Lower bounds from smaller clusters, for charges (+3, −1, −1, −1) of masses (10, 1.5, 1, 1)

Four point charges move in continuous three-dimensional space, with H = Σ pᵢ²/2mᵢ + Σᵢ<ⱼ qᵢqⱼ/rᵢⱼ and ħ = 1. Particles 1 to 4 have charges +3, −1, −1, −1 and masses 10, 1.5, 1, 1. E is the bottom of the spectrum, at zero total momentum, with identical particles symmetric in space. Labels such as 12 name groups of particles. Bound E by splitting H.

Bounds are rounded outwards (lower ones down, upper ones up). Gaps, and percentages of them, come from the printed numbers.

If H is split into pieces, E is at least the sum of their ground energies. An attraction −g/r with kinetic energy νk²/2, where the momentum k is conjugate to the separation, has the ground energy −g²/(2ν). An isolated pair has ν = 1/mᵢ + 1/mⱼ:
attracting pairs | g | ν | energy alone
12 | 3 | 23/30 | −5.870
13, 14 | 3 | 1.1 | −45/11

Drop the repulsions (23, 24, 34) and divide each particle's kinetic energy equally among its attractions. Rounded down, the pairs get ν₁₂ = 0.7; ν₁₃ = ν₁₄ = 31/30, so E ≥ −½[9/0.7 + 2 × 9/(31/30)] ≥ −15.139. Better, particle 1 gives all to 12. Then ν₁₂ = 23/30; ν₁₃ = ν₁₄ = 1, and E ≥ −½[9/(23/30) + 2 × 9/1] ≥ −14.870.

At zero total momentum p₁ can be eliminated, and any combination Σcₙpₙ with cⱼ − cᵢ = 1 (and c₁ = 0) is conjugate to the separation of i and j. A semidefinite program picks
k₁₂ = p₂ + 0.076p₃ + 0.076p₄, ν₁₂ = 0.763
k₁₃ = 0.037p₂ + p₃ + 0.044p₄, ν₁₃ = 1.092
k₁₄ = 0.037p₂ + 0.044p₃ + p₄, ν₁₄ = 1.092
To three decimals, Σνk² is 0.766p₂² + 1.099p₃² + 1.099p₄² + 0.2p₂·p₃ + 0.2p₂·p₄ + 0.201p₃·p₄, and twice the kinetic energy is 0.767p₂² + 1.1p₃² + 1.1p₄² + 0.2p₂·p₃ + 0.2p₂·p₄ + 0.2p₃·p₄. Unrounded, the latter minus the former is positive semidefinite. So E ≥ −½[9/0.763 + 2 × 9/1.092] ≥ −14.140.

A triple can also keep part of a repulsion. Each takes a positive part of the kinetic form, which fixes its three ν (rounded here, with their shares of the isolated values; the rest of each is spent in triples that lack that pair). Its energy is at least inf (hφ)/φ for its Hamiltonian h and any φ > 0 (Barta). Here log φ is a polynomial of 255 terms in compactified distances, and Bernstein expansions verify the infimum. With optimized shares:
123 (and likewise 124): potential −1.5/r₁₂ − 1.65/r₁₃ + 1/r₂₃, with ν₁₂ = 0.3833 (50%), ν₁₃ = 0.5735 (52%), ν₂₃ = 0.7594 (46%). Its pair 12 alone would have −2.935, and the triple is above −3.5721.
134: potential −1.35/r₁₃ − 1.35/r₁₄ + 1/r₃₄, with ν₁₃ = 0.5264 (48%), ν₁₄ = 0.5264 (48%), ν₃₄ = 0.8265 (41%). Its pair 13 alone would have −1.731, and the triple is above −2.1364.
So E ≥ −2 × 3.5721 − 2.1364 ≥ −9.281.

From above, 200 correlated Gaussians give E ≤ −9.173, in ball arithmetic. Relative to that energy:
pieces | E ≥ | gap | seconds
pairs, equal shares | −15.139 | 65% | –
pairs, tuned shares | −14.870 | 62% | –
pairs, mixed momenta | −14.140 | 54% | 0.02
triples | −9.281 | 1.2% | 24
Thus −9.281 ≤ E ≤ −9.173, from the row for triples. Triples close 98% of the gap that pairs leave.

The rest is uncertified. The triples' own trial energies add up to −9.255, so up to about 24% of their gap comes from bounding them, and the rest from the splitting. With the repulsions dropped, the best triples would give about −14.1. In the Gaussian state the repulsion is 2.90 (23, 24) and 1.10 (34), or 81% of the pairs' gap of 4.967. Each triple's mean in that state exceeds its bound. The last column is the loss, relative to |E|, of the best splitting without that triple and its copies.
triple | mean | excess, over all copies | loss without it
123 (×2) | −3.5358 | 0.0726 | 36%
134 | −2.1019 | 0.0345 | 13%

The relaxations' optimal ⟨1/r⟩, beside the Gaussian state's:
pairs | coupling | pairs' optimum | triples' optimum | Gaussians
12 | −3 | 3.93 | 3.5 | 3.54
13, 14 | −3 | 2.75 | 2.0 | 1.95
23, 24 | +1 | dropped | 1.4 | 1.45
34 | +1 | dropped | 1.0 | 1.10